The best order of 7 unequal inverse-square repellers in a linear harmonic trap

7 classical particles move on the x axis: 3 of kind A (charge q = 2, trap energy 0.5x²), 2 of kind B (charge q = 6, trap energy 0.5x²) and 2 of kind C (charge q = 9, trap energy 0.5x²). A pair at distance r adds qq′/r². Find the order in the ground state, and enclose its energy E₀.

Bounds, including the cost of other orders, are rounded outwards (lower ones down, upper ones up), and the closest rival's energy down and its slack up. Percentages come from the printed bounds.

Clusters first. Write each trap energy as kx²/2. The k total 7, so Lagrange's identity bounds the trap energy below by Σ_pairs kk′r²/14, and each pair can be minimized alone.
pair | number | energy | best r | minimum
AA | 3 | (1/14)r² + 4/r² | 2.736 | 1.0690
AB | 6 | (1/14)r² + 12/r² | 3.6 | 1.8516
AC | 6 | (1/14)r² + 18/r² | 3.984 | 2.2678
BB | 1 | (1/14)r² + 36/r² | 4.738 | 3.2071
BC | 4 | (1/14)r² + 54/r² | 5.244 | 3.9279
CC | 1 | (1/14)r² + 81/r² | 5.803 | 4.8107
So E₀ ≥ 51.65. The sum of a triple's three such pair energies has the minimum (certified as below) AAA 3.928 (×1), AAB 5.514 (×6), AAC 6.353 (×6), BAB 7.521 (×3), BAC 8.601 (×12), CAC 9.820 (×3), BBC 13.251 (×2), CBC 14.828 (×2). Each pair lies in 5 triples, and dividing the total by 5 gives E₀ ≥ 57.30. The 35 clusters of 4, divided by 10, give 63.78. The 21 clusters of 5, divided by 10, give 70.37.

In a fixed order each pair energy is convex in x′ − x, so it lies above its tangent at trial positions, a constant force 2qq′/r³. The particles then decouple. With G the net force on one from the others, minimizing kx²/2 − Gx gives E ≥ E_trial − Σ (kx − G)²/(2k) for that whole order. Take CBAAABC at −5.64, −2.78, −1.13, 0, 1.13, 2.78, 5.64. For each later particle, a row gives the distance, the pair energy and the force on that particle.
C₁ | 2.86, 6.6018, 4.617 | 4.51, 0.885, 0.392 | 5.64, 0.5659, 0.201 | 6.77, 0.3927, 0.116 | 8.42, 0.7617, 0.181 | 11.28, 0.6366, 0.113
B₂ | 1.65, 4.4077, 5.343 | 2.78, 1.5527, 1.117 | 3.91, 0.7849, 0.401 | 5.56, 1.1645, 0.419 | 8.42, 0.7617, 0.181
A₃ | 1.13, 3.1326, 5.544 | 2.26, 0.7831, 0.693 | 3.91, 0.7849, 0.401 | 6.77, 0.3927, 0.116
A₄ | 1.13, 3.1326, 5.544 | 2.78, 1.5527, 1.117 | 5.64, 0.5659, 0.201
A₅ | 1.65, 4.4077, 5.343 | 4.51, 0.885, 0.392
B₆ | 2.86, 6.6018, 4.617
particle | G | kx | slack
C₁ | −5.62 | −5.64 | 0.00020
B₂ | −2.844 | −2.78 | 0.0020
A₃ | −1.019 | −1.13 | 0.0062
A₄ | 0 | 0 | 0
A₅ | 1.019 | 1.13 | 0.0062
B₆ | 2.844 | 2.78 | 0.0020
C₇ | 5.62 | 5.64 | 0.00020
The rows' pair energies sum to 9.8437 + 8.6715 + 5.0933 + 5.2512 + 5.2927 + 6.6018, and the trap adds 40.8149. The minimum for CBAAABC is therefore in [81.552, 81.570].

trial for CBAAABC | lower | upper | gap/E₀
equal spacing 1.9 from −5.7, matched to the equilibrium | −279 | 99 | 463%
equilibrium rounded to 0.1 | 80.1 | 81.7 | 2.0%
equilibrium rounded to 0.01 | 81.552 | 81.570 | 0.022%
equilibrium rounded to 0.001 | 81.56843 | 81.56858 | 0.00018%
Measured from the final upper bound, the cluster bounds leave 37%, 30%, 22% and 14%.

The closest rival, CABAABC, taken at −5.39, −3.09, −1.46, 0.09, 1.23, 2.89, 5.73, has the unbalanced forces 0.001, −0.006, −0.062, 0.129, −0.016, −0.088, 0.041, so it can't go below its energy less its slack, 83.477 − 0.016 = 83.461. Certifying all 108 orders (up to reflection) at their equilibria, in interval arithmetic, took 0.2 s. The table has the lowest 14 and the highest two.
rank | order | spacings | E, at least
1 | CBAAABC | 2.86, 1.65, 1.13, 1.13, 1.65, 2.86 | 81.56857
2 | CABAABC | 2.30, 1.63, 1.55, 1.14, 1.66, 2.85 | 83.47
3 | CAABABC | 2.27, 1.20, 1.53, 1.56, 1.68, 2.84 | 84.38
4 | BCAAABC | 2.77, 1.88, 1.13, 1.13, 1.65, 2.85 | 84.44
5 | CAAABBC | 2.27, 1.19, 1.12, 1.53, 2.18, 2.83 | 84.50
6 | BBAAACC | 2.50, 1.65, 1.13, 1.13, 1.87, 3.14 | 84.76
7 | CABABAC | 2.29, 1.62, 1.57, 1.57, 1.62, 2.29 | 85.60
8 | BCAABAC | 2.76, 1.88, 1.14, 1.56, 1.63, 2.30 | 86.43
9 | CAABBAC | 2.26, 1.20, 1.52, 2.06, 1.61, 2.29 | 87.01
10 | BABAACC | 1.98, 1.61, 1.56, 1.14, 1.88, 3.13 | 87.03
11 | BCAAACB | 2.76, 1.88, 1.13, 1.13, 1.88, 2.76 | 87.36
12 | BCABAAC | 2.74, 1.91, 1.57, 1.53, 1.20, 2.27 | 87.48
13 | BBAACAC | 2.49, 1.66, 1.14, 1.76, 1.84, 2.32 | 87.63
14 | BACAABC | 2.00, 1.82, 1.77, 1.14, 1.66, 2.84 | 87.73
107 | AACCBBA | 1.28, 1.69, 2.52, 2.26, 2.09, 1.66 | 114.29
108 | AABCCBA | 1.27, 1.50, 2.23, 2.53, 2.33, 1.65 | 115.01
The first equilibrium's energy is at most 81.56858. So 81.56857 ≤ E₀ ≤ 81.56858, and the ground state is CBAAABC. Any inequivalent order costs at least 1.9 more, about 2.3% of E₀.